A dilute three-dimensional Bose gas with four repulsive steps

Spinless bosons fill space, with ħ = mass = 1 and a pair potential v(r) that is 36 up to r = 0.1, 16 up to r = 0.7, 9 up to r = 0.9, 1 up to r = 1 and 0 beyond. We bound the ground-state energy per particle, e, in the thermodynamic limit, at the densities n = 0.00002, n = 0.000002, n = 10⁻¹² and n = 2×10⁻¹⁷.

Bounds on e are rounded outwards (lower ones down, upper ones up), and the gaps between them come from the printed numbers. Each k² is rounded down.

Solve ∇²f = vf outwards, with sinh(κr)/r and cosh(κr)/r, κ = √v: κ = 6 gives f′/f = 1.172 at r = 0.1, κ = 4 gives f′/f = 2.603 at r = 0.7, κ = 3 gives f′/f = 2.166 at r = 0.9 and κ = 1 gives f′/f = 1.5455 at r = 1. Matching 1 − a/r gives the scattering length a = 1.5455/2.5455 = 0.6071. Energies marked * are in units of the dilute limit, 2πna. The mean field would give e* ≤ 5.081.

Dyson's lemma. If −∇²f + vf = k²f has f > 0 and f′ ≥ 0 up to R, then integrating along rays in the other particles' Voronoi cells gives H ≥ k²X/2, where X counts the particles with a neighbour within R. The others form a packing, so their share is at most √2/(nR³) (Hales), and e ≥ k²(1 − share)/2.

From above, take such an f with f′(b) just above 0, scaled to 1 from b on. Its product over pairs has e = (n/2)∫g(v − ½∇²ln f) (Jackson–Feenberg). The bracket is nonnegative, and as f ≤ 1 the pair distribution obeys g ≤ f²/(1 − h)², with h = n∫(1 − f²). So e ≤ e₂/(1 − h)², where e₂ = (n/2)∫(f′² + vf²).

Quantity | n = 0.00002 | n = 0.000002 | n = 10⁻¹² | n = 2×10⁻¹⁷
na³ | 4.48×10⁻⁶ | 4.48×10⁻⁷ | 2.24×10⁻¹³ | 4.48×10⁻¹⁸
R | 51 | 120 | 15000 | 550000
k² | 0.000014 | 0.00000106 | 5.39×10⁻¹³ | 1.09×10⁻¹⁷
packed share | 0.533 | 0.409 | 0.419 | 0.425
e* ≥ | 0.0428 | 0.0410 | 0.0410 | 0.0410
b | 20 | 40 | 5000 | 200000
h | 0.0124 | 0.00493 | 0.0000383 | 1.22×10⁻⁶
e₂* | 1.0376 | 1.0185 | 1.00015 | 1.0000
e* ≤ | 1.0639 | 1.0287 | 1.0003 | 1.0001

Cells (Lieb–Yngvason). In Neumann cells of side ℓ, keep a share η of the kinetic energy, with gap Δ = ηπ²/(2ℓ²), and turn the rest into UX, with U = (1 − η)k²/2. In the constant state |0⟩ of p particles, let q be the chance that a pair is within R, and q₀ ≤ 1 its value without walls. Then ⟨X⟩ ≥ x = p(q/q₀)(1 − (1 − q₀)^(p−1)), and counting pairs gives ⟨X²⟩/⟨X⟩ ≤ w = min(p, p(p − 1)q[2 + (p − 2)(4q₀ + (p − 3)q)]/x). Since X ≥ X|0⟩⟨0|X/⟨X⟩, the cell's energy Eₚ is at least the smaller root of E² − (Δ + Uw)E + ΔUx, and E₁ = 0. If Eₚ ≥ μp − c up to a p at which Eₚ ≥ μp, superadditivity extends that to all p, and e ≥ μ − c/(nℓ³). The tables show a few p, and their x, w and Eₚ* use unrounded inputs.

n = 0.00002: ℓ = 53, R = 18, k² = 0.000332 and η = 0.44 give Δ* = 10.1, U* = 1.22 and q = 0.1084. Take μ* = 0.3460.
p | 2 | 6 | 10
x | 0.2167 | 2.345 | 5.288
w | 2.000 | 6.000 | 10.00
Eₚ* | 0.2166 | 1.858 | 3.462
Eₚ* − μ*p | −0.4754 | −0.218 | 0.002
The worst of all p ≤ 10 is p = 2, so e* ≥ 0.3460 − 0.4754/2.97754, which certifies 0.186.

n = 0.000002: ℓ = 110, R = 36, k² = 0.0000402 and η = 0.28 give Δ* = 15.0, U* = 1.90 and q = 0.09857. Take μ* = 0.5007.
p | 2 | 3 | 7 | 10
x | 0.1971 | 0.5480 | 2.887 | 5.105
w | 2.000 | 2.792 | 7.000 | 10.00
Eₚ* | 0.3032 | 0.7993 | 3.283 | 5.011
Eₚ* − μ*p | −0.6982 | −0.7028 | −0.2219 | 0.004
The worst of all p ≤ 10 is p = 3, so e* ≥ 0.5007 − 0.7028/2.662, which certifies 0.236.

n = 10⁻¹²: ℓ = 27000, R = 2800, k² = 8.3×10⁻¹¹ and η = 0.11 give Δ* = 195, U* = 9.68 and q = 0.004146. Take μ* = 1.253.
p | 2 | 9 | 19 | 39 | 59
x | 0.008291 | 0.2936 | 1.363 | 5.641 | 12.45
w | 2.000 | 2.343 | 3.584 | 8.945 | 18.57
Eₚ* | 0.07306 | 2.578 | 11.81 | 45.03 | 79.70
Eₚ* − μ*p | −2.43294 | −8.699 | −11.997 | −3.837 | 5.773
The worst of all p ≤ 59 is p = 19, so e* ≥ 1.253 − 11.997/19.683, which certifies 0.643.

n = 2×10⁻¹⁷: ℓ = 1.5×10⁶, R = 77000, k² = 3.98×10⁻¹⁵ and η = 0.044 give Δ* = 1260, U* = 24.9 and q = 0.0005345. Take μ* = 1.638.
p | 2 | 33 | 67 | 172 | 277
x | 0.001069 | 0.5595 | 2.320 | 14.99 | 37.84
w | 2.000 | 2.590 | 4.452 | 18.61 | 46.32
Eₚ* | 0.02564 | 13.41 | 55.42 | 340.4 | 689.6
Eₚ* − μ*p | −3.25036 | −40.644 | −54.326 | 58.664 | 235.874
The worst of all p ≤ 277 is p = 67, so e* ≥ 1.638 − 54.326/67.5, which certifies 0.833.

Result | n = 0.00002 | n = 0.000002 | n = 10⁻¹² | n = 2×10⁻¹⁷
e* ≥, cells reoptimized for Temple's Ux(Δ − Uw)/(Δ − Ux) | 0.164 | 0.206 | 0.635 | 0.831
best gap/upper bound | 83% | 77% | 36% | 17%